The second [3,1]Pᵉ level of four electrons on a many-valley donor of charge 5, from its neighbours in Z

In an isotropic effective-mass model, four electrons with spin and valley labels are bound to a fixed charge Z = 5. In the continuum and in effective hartree, H = Σᵢ(pᵢ²/2 − 5/rᵢ) + Σᵢ<ⱼ 1/rᵢⱼ. The sector [3,1]Pᵉ has an orbital function of Young symmetry [3,1] (three electrons can share an orbital, but not four), L = 1 and even parity, with multiplets at E₁ ≤ E₂ ≤ …. Separate calculations give lower bounds on Y = E₁ + E₂ for two other values of the attracting charge Z, and for each two orthonormal trial states whose sums have kinetic energy at most T, ⟨Σ1/rᵢ⟩ at least A and repulsion at most B:
Z | Y ≥ | T | A | B
4 | −28.7103 | 28.6237 | 16.2458 | 7.7365
6 | −70.9072 | 70.8405 | 25.9699 | 14.1391
For Z = 5 it's also known that −23.8875 ≤ E₁ ≤ −23.8002.
What do these prove about E₂ at Z = 5, with no new integrals?

Bounds are rounded outwards (lower ones down, upper ones up), with square roots rounded up and Y/Z² down. Gaps come from the printed bounds.

E₂ isn't a minimum over states, but by Ky Fan's principle Y is a minimum over orthonormal pairs (in one component of each multiplet), so each row gives an upper bound T − 5A + B. Shrinking all lengths by s makes that s²T − s(5A − B), whose least value is −(5A − B)²/(4T).
From Z = 4: 5A − B = 73.4925, so Y ≤ −44.8688 as it stands, and Y ≤ −47.1737 at s ≈ 1.2838.
From Z = 6: 5A − B = 115.7104, so Y ≤ −44.8699 as it stands, and Y ≤ −47.2501 at s ≈ 0.8167.

Without repulsion the sector begins with 1s²2p² at −31.25; 1s²2p3p (two levels) at −29.5139, so Y ≥ −(175/72)Z² ≥ −60.7639. Gaps below are measured from −47.2501, relative to the 13.5138 between these two.

1. In lengths 1/Z, H/Z² has a unit attracting charge and a positive repulsion of strength 1/Z. So Y/Z² can only rise as Z falls, and Y ≥ (5/6)² × (−70.9072) ≥ −49.2412, a gap of 15%.
2. A minimum of linear functions of Z is concave, and lies above its chords. As 5 = (1/2)·4 + (1/2)·6, Y ≥ (1/2)(−28.7103) + (1/2)(−70.9072) ≥ −49.8088, a gap of 19%. Even −(175/72)Z² alone would lose (175/72) × 1 × 1 = 2.43 to this chord, against the 2.56 lost here.
3. Likewise Y/Z² is concave in 1/Z. As 1/5 = (2/5)/4 + (3/5)/6, Y ≥ 25[(2/5)(−1.7943938) + (3/5)(−1.9696445)] ≥ −47.4887, a gap of 1.8%.
4. By the dilation above, √(−Y) is a maximum of the linear functions (ZA − B)/(2√T), so it's convex in Z. Then √(−Y) ≤ (1/2) × 5.358200 + (1/2) × 8.420642, and Y ≥ −47.4642, a gap of 1.6%.
5. Its slope never exceeds the limit √(175/72), so Z = 4 alone gives √(−Y) ≤ 5.358200 + 1 × 1.559024, and Y ≥ −47.8480, a gap of 4.4%.

Thus −47.4642 ≤ Y ≤ −47.2501, by step 4. Subtracting the opposite bounds on E₁ gives −23.6640 ≤ E₂ ≤ −23.3626, and E₂ − E₁ ≥ 0.1362. Uncertified, an interpolation of separate variational energies at Z = 4, 6, 10 and 18 gives Y ≈ −47.3011, and step 4 with those energies as inputs gives −47.3810. So of the gap of 0.2141, about 0.0510 is in the borrowed trial states, 0.0799 in the chord and 0.0832 in the given lower bounds.